Bounds on the magnetization curve of the spin-1/2 Heisenberg antiferromagnet on a modulated square-octagon lattice, J = (1, 1/4, 3/4)

Spins 1/2 sit on an infinite square-octagon lattice with a periodic pattern of couplings. Its 2D cell has eight sites (A1 to A8), and A6(0,−1) is A6 shifted by (0,−1) cells. Each cell's twelve bonds form three symmetry classes:
class 1, J₁ = 1: A1–A8, A2–A3, A4–A5, A6–A7 (making dimers)
class 2, J₂ = 1/4: A1–A6, A2–A4, A3–A5, A7–A8 (making dimers)
class 3, J₃ = 3/4: A1–A2, A3–A6(0,−1), A4–A8(−1,0), A5–A7(−1,−1) (making dimers)
H = Σ J Sᵢ·Sⱼ − h Σ Sᶻᵢ counts each bond once, with ħ = 1. Bound the ground-state energy per site e at every h ≥ 0, and the field h* at which all spins become polarized.

Decimal bounds and ranges are rounded outwards (lower ends down, upper ends up). Gaps come from the rounded bounds.

Let c₁, c₂, c₃ be the mean of ⟨S·S⟩ over each class, and m that of ⟨Sᶻ⟩. Then e = (1/2)c₁ + (1/8)c₂ + (3/8)c₃ − hm. A piece with total spin T has Tᶻ ≤ T, so any rising line under its levels, plotted against T, is an operator inequality in Tᶻ. Averaged over the piece's symmetry copies, it holds for these means in any state. S₁, S₂, … are a piece's spins as listed, and a sum of spins shares its letter with its quantum number.

The bond A1–A8 has levels −3/4, 1/4 at T = 0, 1, so c₁ ≥ max[−3/4, 2m − 3/4].
The bond A1–A6 likewise gives c₂ ≥ max[−3/4, 2m − 3/4].
The bond A1–A2 likewise gives c₃ ≥ max[−3/4, 2m − 3/4].
(a) On the two-arm star {A1, A2, A8}, K = S₂+S₃ and T = S₁+K give S₁·K = (1/2)T(T+1) − (1/2)K(K+1) − 3/8. Its lowest level for each T is −1, 1/2 at T = 1/2, 3/2, and Tᶻ averages to 3m. So
  c₁ + c₃ ≥ max[−1, (9/2)m − 7/4].
(b) On the square {A1, A7, A6, A8} (opposite corners first), K = S₁+S₂, L = S₃+S₄ and T = K+L give K·L = (1/2)T(T+1) − (1/2)L(L+1) − (1/2)K(K+1). Its lowest level for each T is −2, −1, 1 at T = 0, 1, 2, and Tᶻ averages to 4m. So
  2c₁ + 2c₂ ≥ max[−2, 4m − 2, 8m − 3].

Minimizing e under these, with c₁ ≤ 1/4, c₂ ≤ 1/4, c₃ ≤ 1/4 and |m| ≤ 1/2, gives a broken line:
h | optimal c₁, c₂, c₃ | optimal m | e ≥
0 to 1/4 | −1/4, −3/4, −3/4 | 0 | −1/2
1/4 to 7/4 | −1/2, −1/4, −1/2 | 1/8 | −15/32 − (1/8)h
7/4 to 2 | −1/4, −1/4, −1/4 | 1/4 | −1/4 − (1/4)h
above 2 | 1/4, 1/4, 1/4 | 1/2 | 1/4 − (1/2)h
As e is concave in h, and its slope is at least −1/2, only the corners need proof, each by a positive combination of the inequalities:
  h = 0: e = (3/8)(c₁ + c₃) + (1/8)(c₁ + c₂) ≥ −3/8 − 1/8 = −1/2
  h = 1/4: e = (3/8)(c₁ + c₃) + (1/8)(c₁ + c₂ − 2m) ≥ −3/8 − 1/8 = −1/2
  h = 7/4: e = (3/8)(c₁ − 2m) + (3/8)(c₃ − 2m) + (1/8)(c₁ + c₂ − 2m) ≥ −9/32 − 9/32 − 1/8 = −11/16
  h = 2: e = (1/2)(c₁ − 2m) + (1/8)(c₂ − 2m) + (3/8)(c₃ − 2m) ≥ −3/8 − 3/32 − 9/32 = −3/4

Trial states give upper bounds. In the cone state the spins have azimuth 0° at A1, 180° at A2, 0° at A3, 0° at A4, 180° at A5, 180° at A6, 0° at A7, 180° at A8 in every cell, and one polar angle θ. So e ≤ −(1/4) sin²θ + (1/4) cos²θ − (1/2)h cos θ, which is least at cos θ = (1/2)h, up to 1.
State 1 has each class-1 bond at its lowest level with T = Tᶻ = 0: c₁ = −3/4, c₂ = 0, c₃ = 0 and m = 0, so e ≤ −3/8.
State 2 has all spins up: c₁ = 1/4, c₂ = 1/4, c₃ = 1/4 and m = 1/2, so e ≤ 1/4 − (1/2)h.

The pieces are added one at a time below. Gaps are relative to 0.375, the size of the trial energy at h = 0. The last column is what the inequalities allow once e is at most the trial energy, before that is rounded.
h | e ≥ from bonds | with (a) | with (b) | e ≤ | gap | m over its saturated value
0 | −0.750 | −0.563 | −0.500 | −0.375 (state 1) | 33% | ≤ 0.36
0.5 | −0.750 | −0.563 | −0.532 | −0.375 (state 1) | 42% | ≤ 0.50
1 | −0.750 | −0.625 | −0.594 | −0.375 (state 1) | 58% | ≤ 0.75
1.5 | −0.750 | −0.688 | −0.657 | −0.531 (cone) | 34% | 0.05 to 0.88

Above h = 2 the lower bound equals the polarized state's energy, so h* ≤ 2. The cone is lower than that state up to h = 2. So h* = 2 exactly.